Bounds on the angular correlation of Ar¹⁶⁺ in its 2³P state

Ar¹⁶⁺ has H = −½∇₁² − ½∇₂² − 18/r₁ − 18/r₂ + 1/r₁₂, in atomic units, in the continuum, with a fixed nucleus. ψ is its lowest ³P state of odd parity, 2³P. Enclose ⟨cos θ₁₂⟩ and ⟨r₁·r₂⟩, where θ₁₂ is the angle between the two position vectors, using Hylleraas trial functions φ: exponentials times polynomials in r₁, r₂ and r₁₂, integrated in interval arithmetic. Bounds are rounded outwards. Widths are taken from the printed bounds; other table entries, intermediate steps and diagnostics use unrounded values.

Temple's L is rounded down. The table's values of τ and the margins after “within” are rounded up.

Dropping the repulsion lowers every level, so the second ³P level of Ar¹⁶⁺ is above the bare 1s3p energy, β = −162(1 + 1/9) = −180. The 286-term function has the energy U = −198.510853151 and variance 3.28×10⁻⁵, so Temple gives L = U − 3.28×10⁻⁵/18.51 ≈ −198.51085493.

φ = z₂ exp(−18r₁ − 8.5r₂) − (1 ↔ 2) has E ≈ −198.494265, so by Eckart its angle to the 2³P state has tan θ ≤ τ = √((E − L)/(β − E)) = √(0.016590/18.494) ≈ 0.029951. Expanding ⟨ψ|A|φ⟩ about either state shows that their means differ by at most τ(Δ + Δ_ψ), with Δ and Δ_ψ the standard deviations of A in φ and ψ. The gap limits Δ_ψ: Aψ holds the excitation energy ½⟨|∇A|²⟩, so Δ_ψ² ≤ ⟨|∇A|²⟩/(2(β − U)).

For A = cos θ₁₂, φ's direct term is 0 and its exchange term −0.06810, so the mean is a ≈ −0.06810, with Δ = 0.5733. As |A| ≤ 1, Δ_ψ ≤ 1, and ⟨A⟩ is within 0.02995×(0.5733 + 1) ≈ 0.0472 of a.

For A = r₁·r₂, φ's direct term is 0 and its exchange term −0.001552, so the mean is a ≈ −0.001552, with Δ = 0.01783. Here |∇A|² = r₁² + r₂², whose mean the largest function bounds in the same way by 0.1107. So Δ_ψ² ≤ 0.1107/37.02, and ⟨A⟩ is within 0.02995×(0.01783 + 0.05468) ≈ 0.00218 of a.

Each row takes the same L, and all terms up to a total degree, with the exponents (18, 8.5) from degree 1 and (20, 11) from degree 6. The coefficients minimize E, but at degree 1 they are then rounded to two digits:
degree | terms | seconds | E − L | τ | ⟨cos θ₁₂⟩ in φ | in ψ | ⟨r₁·r₂⟩ in φ | in ψ
0 | 1 | 0.79 (mostly shared set-up) | 0.0166 | 0.0300 | −0.06810 | [−0.116, −0.020] | −0.001552 | [−0.00373, 0.00063]
1 | 4 | 0.13 | 0.00238 | 0.0114 | −0.07569 | [−0.0936, −0.0578] | −0.001762 | [−0.00259, −0.00094]
2 | 10 | 0.18 | 0.000414 | 0.00474 | −0.07541 | [−0.0829, −0.0679] | −0.001723 | [−0.00207, −0.00138]
3 | 20 | 0.35 | 7.70×10⁻⁵ | 0.00205 | −0.07532 | [−0.0786, −0.0721] | −0.001724 | [−0.00188, −0.00157]
4 | 35 | 0.56 | 1.79×10⁻⁵ | 0.000983 | −0.075304 | [−0.0769, −0.0737] | −0.0017238 | [−0.00180, −0.00165]
6 | 84 | 2.8 | 2.01×10⁻⁶ | 0.000330 | −0.075299 | [−0.0759, −0.0747] | −0.0017238 | [−0.001748, −0.001699]
8 | 165 | 7.8 | 1.80×10⁻⁶ | 0.000312 | −0.075299 | [−0.07579, −0.07480] | −0.0017238 | [−0.001747, −0.001701]
10 | 286 | 22 | 1.77×10⁻⁶ | 0.000310 | −0.075299 | [−0.07579, −0.07481] | −0.0017238 | [−0.001747, −0.001701]

The last intervals are 1.3% and 2.7% of their middles wide. From degree 6 on, most of E − L is Temple's own gap U − L, so that only a better L would help much. The largest function's spreads are 0.573 and 0.0176, against the bounds on Δ_ψ of 1.00 and 0.0547. ⟨cos θ₁₂⟩ is negative, as degree 0 is the first to prove. ⟨r₁·r₂⟩ is negative, as degree 1 is the first to prove. So the electrons favour opposite sides of the nucleus, as the one-term function's exchange term already has it.